Hydrogen in a spherical cavity with a harmonic potential and a Robin wall: Temple and Lehmann bounds

In atomic units, H = −½∇² − 1/r + 0.125r² acts in the 3D continuum region r < 1.5, with ∂ψ/∂r = −2ψ at r = 1.5. Enclose E, the lowest level with ℓ = 1. Levels are counted within that sector.

Bounds, including intermediate ones, are rounded outwards (lower ones down, upper ones up). Gaps and percentages come from the printed numbers.

If E < ρ ≤ E₂, the second level, then (H − E)(H − ρ) ≥ 0. That gives Temple's E ≥ ⟨H⟩ − variance/(ρ − ⟨H⟩) whenever ⟨H⟩ < ρ. A polynomial with one node whose local energy Hψ/ψ is proved to exceed 7.88 shows that E₂ does too. Rounding down, take ρ = 7.8.

Put r = 1.5x and write the radial function as r f(x). On 0 < x < 1,
  Hf = [−64x f″ − 256f′ − (192 − 81x³)f]/(288x).
The measure is x⁴ dx, and f needs f′(1) = −4f(1). The first three basis functions are
  f₁ = 5 − 4x,  Hf₁ = (2/9)/x + 8/3 + (45/32)x² − (9/8)x³
  f₂ = 6x − 5x²,  Hf₂ = −(16/3)/x + 64/9 + (10/3)x + (27/16)x³ − (45/32)x⁴
  f₃ = 7x² − 6x³,  Hf₃ = −140/9 + (58/3)x + 4x² + (63/32)x⁴ − (27/16)x⁵
i, j | ⟨fᵢ, fⱼ⟩ | ⟨fᵢ, Hfⱼ⟩ | ⟨Hfᵢ, Hfⱼ⟩
1, 1 | 13/21 | 5479/5040 | 28843057/13685760
1, 2 | 1/2 | 112411/120960 | 2659669/1182720
2, 2 | 53/126 | 1631/1760 | 39424669/11531520
1, 3 | 5/12 | 134983/166320 | ≈2.34433692
2, 3 | 13/36 | 21941/24640 | 53626121/13178880
3, 3 | 157/495 | 2611/2860 | 66970511/12579840

Alone, f₁ has ⟨H⟩ = 5479/3120 ≈ 1.75609 and variance 0.3206. Subtracting 0.3206/6.044 ≈ 0.05304 gives E ≥ 1.7030.
The 2×2 secular equation ε² − 9.77808ε + 13.8343 ≈ 0 has roots 1.7160 and 8.0622 (rounded up), so E ≤ 1.7160. Lehmann's vector, which maximizes the Temple bound, is near
  f = 5f₁ − 2f₂ = 25 − 32x + 10x²,
  Hf = (106/9)/x − 8/9 − (20/3)x + (225/32)x² − 9x³ + (45/16)x⁴,
with ⟨H⟩ ≈ 1.71789 and variance 0.03654. Subtracting 0.03654/6.082 ≈ 0.00601 gives E ≥ 1.71188.
The 3×3 secular equation ε³ − 29.17336ε² + 202.5694ε − 266.6134 ≈ 0 has roots 1.7148, 7.9841 and 19.475 (rounded up), so E ≤ 1.7148. Lehmann's vector is near
  f = 9f₁ − 2f₃ = 45 − 36x − 14x² + 12x³,
  Hf = 2/x + 496/9 − (116/3)x + (149/32)x² − (81/8)x³ − (63/16)x⁴ + (27/8)x⁵,
with ⟨H⟩ ≈ 1.71621 and variance 0.009930. Subtracting 0.009930/6.084 ≈ 0.00163 gives E ≥ 1.71458.

More polynomials close the gap, which is given relative to Δ = E₂ − E ≈ 6.17:
functions | Ritz upper | Temple with Ritz's vector | Lehmann lower | gap/Δ | seconds
1 | 1.757 | 1.703 | 1.703 | 0.0088 | 0.001
2 | 1.7160 | 1.7117 | 1.7119 | 6.6e-4 | 0.002
3 | 1.71472 | 1.71431 | 1.71459 | 2.1e-5 | 0.003
4 | 1.7146538 | 1.7146509 | 1.7146514 | 3.9e-7 | 0.004
6 | 1.71465348749 | 1.71465348714 | 1.71465348722 | 4.4e-11 | 0.008

At ρ = 7.8, raising the lower bound from 1.71459 to 1.71465348722 closes 49% of the 3-function gap.

The sector's lowest level of H + g/r is concave in g, with slope ⟨1/r⟩. Local-energy bounds put it above 1.81825 at g = 0.1, above 1.61061 at g = −0.1 and below 1.71466 at g = 0. The two chords give 1.0359 ≤ ⟨1/r⟩ ≤ 1.0405.